A moment bootstrap for the attractive Hubbard model on the ladder with unequal legs at n = 5/6

Spin-½ electrons move on an infinite one-dimensional lattice with sites A and B in each cell. Each cell's bonds, with the far end's cell offset in brackets, are of three types:
  α (one leg): A–A(1), with t = 1
  β (the other leg): B–B(1), with t = 0.3
  γ (rungs): A–B, with t = 1
Each site has three bonds.

  H = −Σ_bonds t T_ij + Σ_sites U d_i,

with T_ij = Σ_σ (c†_iσ c_jσ + h.c.), n_i = n_i↑ + n_i↓ and d_i = n_i↑ n_i↓. Here U = −8. There are n = 5/6 electrons per site, or 5/3 per cell, and e is the ground-state energy per site. Which families of operators raise the lower bound on e most?

Bounds on e are rounded outwards (lower ones down, upper ones up). Gaps and percentages come from the rounded bounds.

For any operators O_a, the matrix ⟨O_a† O_b⟩ is positive semidefinite. The expectation values (moments) of a ground state averaged over the symmetries of H obey this. So the least energy of all symmetric moments that do, and that have the given density, is a lower bound, which a sum of squares certifies. Sites are named by position, so B1 is site B of cell 1. The equations of motion
  [c↑(A1), H] = −[c↑(A0) + c↑(B1) + c↑(A2)] − 8 n↓(A1) c↑(A1),
  [c↑(B1), H] = −0.3 [c↑(B0) + c↑(B2)] − c↑(A1) − 8 n↓(B1) c↑(B1)
suggest which O to try.

Positive density matrices on single bonds, kept throughout, give e ≥ −4.2500. At that optimum the amplitudes g = ⟨c†_i↑ c_j↑⟩ around site A have Σg² = 2 × 0.3568² + 0.3175² ≈ 0.355, above Pauli's limit ⟨n↑⟩(1 − ⟨n↑⟩) = 0.500 × 0.500 ≈ 0.250. Operators are taken from windows: those of radius 0 and 1, counted in bonds, around the sites A0 B0 A1 B1 hold 4 and 8 sites. Taking as O every c_i and c†_i in the largest window gives −4.1520. That optimum has Σg² = 2 × 0.26214² + 0.23039² ≈ 0.191. The site is empty, spin up, spin down or doubly occupied with probabilities 0.463, 0.037, 0.037 and 0.463, for which Cauchy–Schwarz allows 0.037(√0.463 + √0.463)² ≈ 0.069, so no state has these moments. Adding b_iσ = (2n_i,−σ − 1)c_iσ gives −3.7463.

Upper bounds come from trial states. Uncorrelated sites, filled at random so as to minimize just the on-site terms, have energy −10/3. A BCS state (on-site pair amplitudes up to 0.46) gives e ≤ −3.5819. Matrix-product states of bond dimension 16, 40 and 100 give e ≤ −3.6363, −3.6393 and −3.6397. A gap is the distance from a lower bound to −3.6397, relative to the energy −10/3 + 3.6397 ≈ 0.3064 gained over the uncorrelated sites.

Each round now tries every remaining family and keeps the best. One-site operators fill the window of radius 1, and the others that of radius 0, which has 4 bonds. Here a pair i, j is a bond; a triple i, j, k is any three connected sites; l is two bonds from i; ñ_i = n_i − 1; S is the spin. Adjoints and all spin components are included. The 3-site ρ is the density matrix of the sites A0 B0 A1, A0 A1 A2, A0 B0 B1 and B0 B1 B2. A ground state also has ⟨[H, O]⟩ = 0, which is tried for number-conserving O of low degree whose equation needs no new moments. Each entry is the rise of the rounded lower bound, in percent of the distance 0.1066 from −3.7463 to the upper bound, and 0 stands for anything under 0.05.
family | new moments at first | round 1 | round 2 | round 3 | round 4 | round 5 | round 6
{n_i, n_i², S_i, c†_i c_j} | 73 | 0 | 0.3 | 0 | 0.4 | 0 | 0
{c_i c_i, c_i c_j} | 25 | 0 | 3.8 | 0.3 | 0 | 0 | 0
ñ_i c_j | 51 | 10.7 | 20.3 | kept | kept | kept | kept
S_i c_j | 55 | 8.1 | 11.3 | 5.6 | 6.8 | kept | kept
c†_i c_j c_j | 50 | 14.6 | kept | kept | kept | kept | kept
S_i S_j | 6 | 0 | 0 | 0 | 0 | 0 | 0
ñ_i ñ_j | 4 | 0 | 0 | 0 | 0 | 0 | 0
c†_i c_j c_k | 181 | 3.3 | 5.3 | 6.9 | kept | kept | kept
c†_i c_l | 7 | 0 | 0 | 1.4 | 0 | 0 | 0
c_i c_l | 4 | 0 | 0 | 0 | 0 | 0 | 0
S_i c_l | 33 | 7.1 | 5.3 | 3.9 | 3.6 | 3.3 | kept
S_i S_l | 5 | 0 | 0 | 0 | 0 | 0 | 0
3-site ρ | 236 | 10.7 | 16.6 | 5.3 | 1.9 | 1.5 | 1.1
⟨[H, O]⟩ = 0 | 0 | 0.8 | 0.8 | 1.3 | 2.1 | 1.6 | 1.5
Most of what 3-site ρ offered in round 2 is also supplied by ñ_i c_j.

In the ladder each row adds to those above it. The last columns are some uncertified means at one optimum. Sums and limits use their unrounded values.
added | moments | largest matrix | seconds for this solve alone | lower bound | gap | d_i on A | d_i on B | T_ij on α | T_ij on β | T_ij on γ | Σg² | its Cauchy–Schwarz limit
bonds only | 30 | 4 | <0.1 | −4.2500 | 199% | 0.425 | 0.258 | 1.427 | 1.113 | 1.270 | 0.355 | 0.127
c_i | 37 | 8 | <0.1 | −4.1520 | 167% | 0.463 | 0.298 | 1.049 | 0.820 | 0.922 | 0.191 | 0.069
b_i | 54 | 16 | <0.1 | −3.7463 | 35% | 0.440 | 0.317 | 0.710 | 0.159 | 0.679 | 0.092 | 0.099
c†_i c_j c_j | 104 | 24 | <0.1 | −3.7307 | 30% | 0.447 | 0.310 | 0.689 | 0.204 | 0.654 | 0.086 | 0.095
ñ_i c_j | 165 | 32 | <0.1 | −3.7091 | 23% | 0.431 | 0.325 | 0.674 | 0.183 | 0.639 | 0.082 | 0.096
c†_i c_j c_k | 315 | 56 | 0.3 | −3.7017 | 20% | 0.433 | 0.326 | 0.662 | 0.176 | 0.621 | 0.079 | 0.094
S_i c_j | 343 | 64 | 0.3 | −3.6945 | 18% | 0.432 | 0.328 | 0.639 | 0.173 | 0.612 | 0.074 | 0.092
S_i c_l | 359 | 68 | 0.3 | −3.6910 | 17% | 0.432 | 0.330 | 0.625 | 0.164 | 0.608 | 0.072 | 0.090
⟨[H, O]⟩ = 0 | 359 | 68 | 0.5 | −3.6894 | 16% | 0.442 | 0.321 | 0.616 | 0.144 | 0.615 | 0.071 | 0.089
all the others at once | 567 | 68 | 0.7 | −3.6882 | 16% | 0.442 | 0.321 | 0.614 | 0.145 | 0.615 | 0.071 | 0.089
A spin with three neighbours has Σ_j S_i·S_j ≥ −1.25. In the row 'c_i', site A holds a spin with probability 0.074, which allows −0.093, yet the sum is −0.164. The later rows respect this to 0.01 at that site.

From the bound −3.6894 after round 6, leaving out b_i costs 0.0847; c_i costs 0.0810; ñ_i c_j costs 0.0161; c†_i c_j c_j costs 0.0152; S_i c_j costs 0.0075; c†_i c_j c_k costs 0.0072; S_i c_l costs 0.0034; ⟨[H, O]⟩ = 0 costs 0.0016.

The gap 0.0485 of the best bound splits among the terms of H by the difference of their uncertified means:
term | coefficient per site | mean in the bound | in the best trial state | part of the gap
d_i on A | −4 | 0.4420 | 0.4378 | 0.017
d_i on B | −4 | 0.3211 | 0.3293 | −0.033
T_ij on α bonds | −0.5 | 0.6137 | 0.4838 | 0.065
T_ij on β bonds | −0.15 | 0.1447 | 0.0856 | 0.009
T_ij on γ bonds | −0.5 | 0.6150 | 0.6339 | −0.009

Result: −3.6882 ≤ e ≤ −3.6397, a gap of 16%. The best mean-field energy found, −3.5819, is too high by 0.0578 to 0.1063.